Delsarte–Yudin and Cohn–Woo three-point bounds for 9 axes on ℝP³ with the inverse-cube repulsion 1/r³

N = 9 undirected axes in ℝ⁴ act as classical particles. Two at an angle θ have the distance r = sin θ. (As unit quaternions they are orientations of a rigid body, and θ is half the rotation angle.) The energy E sums 1/r³ over all 36 pairs, and E₀ is its minimum.

Bounds are rounded outwards (lower ones down, upper ones up). The percentages that pairs and triples leave or close come from the printed bounds, and shares of the slack are rounded so that they add up.

With t = cos²θ, a pair has f(t) = 1/(1 − t)^(3/2). The zonal polynomials of ℝP³ are P₁ = (4t − 1)/3, P₂ = (16t² − 12t + 1)/5, P₃ = (64t³ − 80t² + 24t − 1)/7, P₄ = (256t⁴ − 448t³ + 240t² − 40t + 1)/9, … By the addition theorem, each structure factor S_k = 1 + (2/9) Σ_pairs P_k(t) is a sum of squares. For h = Σ c_k P_k,
E = 40.5 c₀ − 4.5 h(1) + Σ_pairs (f − h) + 4.5 Σ_(k≥1) c_k S_k,
so E₀ ≥ 40.5 c₀ − 4.5 h(1) if h ≤ f and c₁, c₂, … ≥ 0.

Where should h touch f? The uniform moments are ⟨t^j⟩ = 1/4, 1/8, … If S₁ to S_m vanished, a particle's 8 partners would have Σ t^j = 9⟨t^j⟩ − 1 = 5/4, 1/8, … up to j = m. Rule m, the Gauss or Radau quadrature for these sums, puts w partners at each root t of a polynomial. As f's derivatives are nonnegative, its Hermite interpolant there is an h ≤ f. Each has c_k ≥ 0, and proves E₀ ≥ 4.5 Σ w f. The last column is the rule's own 1 + Σ w P_(m+1)(t), which no real configuration can make negative. All entries are calculated from the unrounded t and w.
m | polynomial | t (w) | f(t) | lower bound | S_(m+1)
1 | 32t − 5 | 5/32 (8) | 1.290 | 46.449 | 0.23
At m = 2 the rule needs w = −4.5 at t = 0. Rule 1 has S₃ = 2.2, S₄ = 0.16, S₅ = 1.2, S₆ = 1.4, S₇ = 0.43, and nothing negative up to k = 12, so by duality those degrees add nothing.

The tangent at t = 0.15 is, to 4 decimals,
h = 1.2761 + 2.2519(t − 0.15)
= 0.9383 + 2.2519t
= 1.5012 + 1.6889 P₁.
Here f − h = (t − 0.15)² f⁽²⁾(ξ)/2 ≥ 0, h(1) = 3.19 and E₀ ≥ 46.44.

Rule 1 needs equiangular axes with Σ_z (x·z)(z·y) = (9/4) x·y. Among the 7 triangles on a pair, positive minus negative products of cosines would number (1/4)/√t = 0.6325, so 3.816 would be positive, which isn't an integer. About one particle, each of its partners would see others at azimuthal cosines 0.283 (×3.816), −0.654 (×3.184), so (from the unrounded values) their structure factors on S² would start 0, 0, 0.49, 0.03, 3.21, 1.44, −0.79, first negative at k = 7.

For three distinct particles x, y, z let u = x·y, v = x·z, p = y·z − uv and q = (1 − u²)(1 − v²). The zonal polynomials of the azimuths about x become Q₀ = 1, Q₁ = p, Q₂ = (3p² − q)/2, Q₃ = (5p³ − 3pq)/2, Q₄ = (35p⁴ − 30p²q + 3q²)/8, Q₅ = (63p⁵ − 70p³q + 15pq²)/8, … Averaged over triples, for i, j of the parity of k, M_k[i, j] = 7⟨u^i v^j Q_k⟩ + ⟨u^(i+j) (1 − u²)^k⟩ is positive semidefinite, by the same addition theorem, and the Gram determinant requires q ≥ p². A semidefinite program adds this up to total degree D, and interval arithmetic verifies its bound.
D | moments | nearest shells t (w) with w > 0.06, uncertified | lower bound | seconds
8 | 14 | 0.16 (8) | no gain | 0.1
12 | 33 | 0.16 (8) | no gain | 0.2
16 | 63 | 3×10⁻⁵ (0.6), 0.05 (0.1), 0.17 (7.2), 0.21 (0.1) | 46.670 | 1.5
20 | 107 | 3×10⁻⁵ (0.6), 0.17 (7.4) | 46.672 | 8.7

The best of 1000 numerical descents has, numerically, 2 kinds of site (6 + 3). Its pairs lie at t = 0.066 (×6), 0.075 (×3), 0.126 (×3), 0.160 (×6), 0.201 (×12), 0.219 (×6), where f = 1.109, 1.124, 1.223, 1.300, 1.400, 1.449 (at the unrounded t). Its verified energy gives 46.672 ≤ E₀ ≤ 46.993. Pairs alone leave 1.2% of the upper bound. Triples close 0% of that at D = 8, 0% at D = 12, 40.6% at D = 16 and 41.0% at D = 20, leaving 0.68%.

At D = 16 the gain over pairs (uncertified) falls to 58% without M₁ and 81% without M₂. It stays above 95% without any one of q ≥ p², M₀, M₃, M₄ and M₅. These tests don't cover the other constraints. At D = 20, S₁ to S₃ are 0.0024, 0.27, 2.1 in the relaxed optimum and 0.020, 0.29, 2.0 in the trial. On the trial, the certificate's slack comes from penalized triangles (33%), M₂ (28%), M₁ (25%), M₇ (8%) and smaller terms (6%). No pair's slack can exceed the gap, so interval bounds on it show that a ground state has every r ≥ 0.62.